Completing the square for HeH₈⁹⁺ as a centred octagon

Nucleus 1 (charge 2) is at (0,0,0); nuclei 2–9 (charge 1) are at height z = 0, 1 from the z axis, at azimuths 0°, 45°, …, 315°. They are held fixed. An electron in ℝ³, at distances r₁, …, r₉ from them, has H = −½Δ − 2/r₁ − 1/r₂ − … − 1/r₉ in atomic units. We bound its ground energy E from below by an inequality that holds point by point.

Bounds are rounded outwards (lower ones down, upper ones up), and the proved floor on W also leaves a small margin. Gaps, and the percentages of them closed, come from the printed numbers.

For any real vector field F, ‖∇ψ + Fψ‖² ≥ 0 shows that E is at least the infimum of W = V + ½div F − ½|F|², V being H's potential. With unit vectors uᵢ pointing away from the nuclei, div uᵢ = 2/rᵢ. So F = 2u₁ + u₂ + u₃ + u₄ + u₅ + u₆ + u₇ + u₈ + u₉ cancels V exactly, but reaches |F| = 10 far away and proves only E ≥ −50.

The point group D₈h makes the sites within {2–9} equivalent. The distances are
site | to 1 | to 2–9
1 | – | 1 (×8)
2 | 1 | 0.765 (×2), 1.41 (×2), 1.85 (×2), 2

Keep those cusps but let F = Σ fᵢuᵢ weaken with tᵢ = rᵢ/(rᵢ + 1). Then V + ½div F = Σ [(fᵢ − Zᵢ)/rᵢ + ½uᵢ·∇fᵢ], Zᵢ being the charges. Tuning the coefficients, and then searching among round ones nearby, gives
f₁ = 2 + 2.5t₁² + 2.5t₁(t₂+t₃+t₄+t₅+t₆+t₇+t₈+t₉),
f₂ = 1 − 3t₂ − 6t₂² + 2t₂t₁ + 0.5t₂(t₃+t₉) + 3t₂(t₄+t₈) − t₂(t₅+t₇) − 1.5t₂t₆,
and the others by symmetry. Far away every t is 1, so Σ fᵢ = 24.5 + 8×(−2.5) = 4.5 and W = −10.125. At some nearer points, in floating point, with W from the two rounded columns before it:
point | all tᵢ | all fᵢ | V + ½div F | ½F² | W
midway 2–3 | 0.48 0.28 0.28 0.52 0.62 0.65 0.65 0.62 0.52 | 7.53 0.40 0.40 −1.07 −1.48 −1.05 −1.05 −1.48 −1.07 | −7.936 | 1.963 | −9.899
midway 1–2 | 0.33 0.33 0.42 0.53 0.58 0.60 0.58 0.53 0.42 | 5.61 0.06 −0.45 −1.11 −1.18 −1.12 −1.18 −1.11 −0.45 | −8.646 | 1.366 | −10.012
midway 2–4 | 0.41 0.41 0.23 0.41 0.55 0.61 0.63 0.61 0.55 | 6.58 −0.36 0.55 −0.36 −1.34 −1.19 −1.02 −1.19 −1.34 | −8.734 | 0.898 | −9.632
midway 2–5 | 0.28 0.48 0.40 0.40 0.48 0.55 0.58 0.58 0.55 | 4.96 −0.83 −0.32 −0.32 −0.83 −1.14 −1.16 −1.16 −1.14 | −8.417 | 1.617 | −10.034
1 beyond 2, seen from the centroid | 0.67 0.50 0.60 0.69 0.74 0.75 0.74 0.69 0.60 | 11.94 −0.26 −0.90 −1.60 −1.54 −1.42 −1.54 −1.60 −0.90 | −3.926 | 3.977 | −7.903
At a nucleus W stays finite, but can depend on the direction of approach: −9.44 at 1 and −8.70 ± 0.92 at 2. The lowest value that a search finds is −10.197, at the distances 0.69, 1.6, 1.4, 1.0, 0.59, 0.59, 1.0, 1.4, 1.6 from the nuclei. Points prove nothing between them, so interval arithmetic covers space, up to symmetry, with about 90000 boxes, and proves W ≥ −10.21 in all of them and beyond. Hence E ≥ −10.21.

W is concave in the coefficients, so tuning them is a convex problem. The proved floors below come from unrounded coefficients, tuned with a penalty on their size and a margin far away to spare boxes; the last column is the optimum without those, on sample points and uncertified. If ten million boxes give no proof, the penalty is raised, and the table counts only the last try. Gaps are measured from the top of −9.8888 ≤ E ≤ −9.8857, which 20 Sturmian shells give in 1.2 s.
terms in fᵢ | coefficients | E ≥ | gap/(−E) | boxes | time | optimum
tᵢ | 2 | −12.3 | 24% | 1000 | 0.5 s | −12.2
up to tᵢ² | 4 | −11.8 | 19% | 2000 | 0.4 s | −11.7
up to tᵢ⁴ | 8 | −10.37 | 4.9% | 2000000 | 3.9 s | −10.34
up to tᵢ², tᵢtⱼ | 10 | −10 | 1.2% | 10000000 | 83 s | −9.99
up to tᵢ³, tᵢtⱼ | 12 | −9.939 | 0.54% | 6000000 | 54 s | −9.921
up to tᵢ⁴, tᵢtⱼ, tᵢ²tⱼ, tᵢtⱼ² | 26 | −9.902 | 0.16% | 7000000 | 67 s | −9.890

From the optimum −11.7, two more powers of tᵢ close 75% of the gap, and the products tᵢtⱼ instead close 94%. In the second row, 68% of the optimum's Lagrange multipliers sit within 0.05 of {2–9}, where W swings over −9.57 ± 2.10 with the direction. With the products that swing is ± 0.56. Leaving out one product and its symmetric partners lowers the optimum −9.99 to −10.16 for t₁t₂ (1 apart), but widens the fourth row's optimal gap by under a fifth for t₂t₃ (0.765 apart), t₂t₄ (1.41 apart), t₂t₅ (1.85 apart) or t₂t₆ (2 apart).